The order of the levels of a one-electron model of Au³⁺

In the continuum in three dimensions, H = −½∇² + V(r) in atomic units, with V(r) = −(4 + 75/(1 + 4.4(e^(1.4r) − 1)))/r. The parameters are round model values. A level's label starts with its number of radial nodes plus ℓ + 1. In what order do the bound levels come, as 76 spin-½ particles fill them, and how short a proof does each step have?

Bounds are rounded outwards (lower ones down, upper ones up), and each staircase's heights away from the curve that it bounds, sometimes with an extra margin. Gaps between levels come from the printed numbers.

At a fixed energy ε, w = √r times the radial function obeys w″ = Qw in the variable ln r, with Q = (ℓ + ½)² + 2r²(V − ε). By Sturm's theorem its zeros count the sector's levels below ε, and raising Q can only remove zeros. So a staircase above Q can prove that one level is below ε, and a staircase below Q that the next is above. The table lists consecutive levels from a validated integration, leaving out the deepest, with the running number of states. It then gives the gap to the next level, between the middles of their intervals and relative to the lower one's binding energy, a separating ε, and the fewest steps found for the two staircases, with at most 60 each and round radii.

level | E between | states | gap | ε | steps
4s | −27.18 and −27.17 | 30 | 13% | – | none found
4p | −23.67 and −23.66 | 36 | 28% | −20 | 44 + 26
4d | −17.07 and −17.06 | 46 | 51% | −11 | 13 + 7
4f | −8.325 and −8.324 | 60 | 22% | – | none found
5s | −6.490 and −6.489 | 62 | 20% | – | none found
5p | −5.224 and −5.223 | 68 | 41% | −4.1 | 37 + 20
5d | −3.061 and −3.060 | 78 | 44% | −2.4 | 30 + 32
6s | −1.724 and −1.723 | 80 | 21% | – | none found
6p | −1.364 and −1.363 | 86 | 33% | −1.1 | 34 + 23
5f | −0.9103 and −0.9102 | 100 | – | – | –
In this model the 76 particles leave two places free in 5d.

One of these pairs of staircases is written out below. On a step of height ±k², let a be k times its length in ln r. Then y = w′/w becomes k(y + k tanh a)/(k + y tanh a) for +k², and k(y − k tan a)/(k + y tan a) for −k². A finite first step starts w at y = k, and the last step adds a zero if it's entered with y < −k. A wall is an infinitely high step, which starts w at zero or ends the count. Each row gives the radius where a step ends, its height (proved in interval arithmetic), a, the new y and the zeros so far. The proof itself uses unrounded a and y.

For 4d < −11, Q = 6.25 − 8r + 22r² − 750r/(22e^(1.4r) − 17), and a staircase above Q must give at least two zeros:
r | height | a | y | zeros
0.036 | 6.26 | – | 2.502 | 0
0.056 | 1.6 | 0.5589 | 1.569 | 0
0.073 | −0.31 | 0.1476 | 1.048 | 0
0.09 | −1.64 | 0.2681 | 0.5681 | 0
0.11 | −2.77 | 0.3340 | −0.008432 | 0
0.135 | −3.88 | 0.4034 | −0.8507 | 0
0.21 | −5 | 0.9880 | −10.03 | 0
0.43 | −7.04 | 1.902 | −0.1919 | 1
0.53 | −5.42 | 0.4868 | −1.489 | 1
0.64 | −2.86 | 0.3189 | −2.887 | 1
0.8 | 2.04 | 0.3187 | −6.494 | 1
1.3 | 24.83 | 2.419 | 5.621 | 2
∞ | wall | – | – | 2

For 4f > −11, Q = 12.25 − 8r + 22r² − 750r/(22e^(1.4r) − 17), and a staircase below Q must give no zeros:
r | height | a | y | zeros
0.11 | 2.11 | – | 1.453 | 0
0.16 | 0.13 | 0.1351 | 0.9741 | 0
0.21 | −1.05 | 0.2786 | 0.5353 | 0
0.46 | −1.83 | 1.061 | −1.103 | 0
0.59 | −0.64 | 0.1991 | −1.751 | 0
0.79 | 1.88 | 0.4002 | −2.391 | 0
∞ | 7.68 | – | k ≈ 2.771 | 0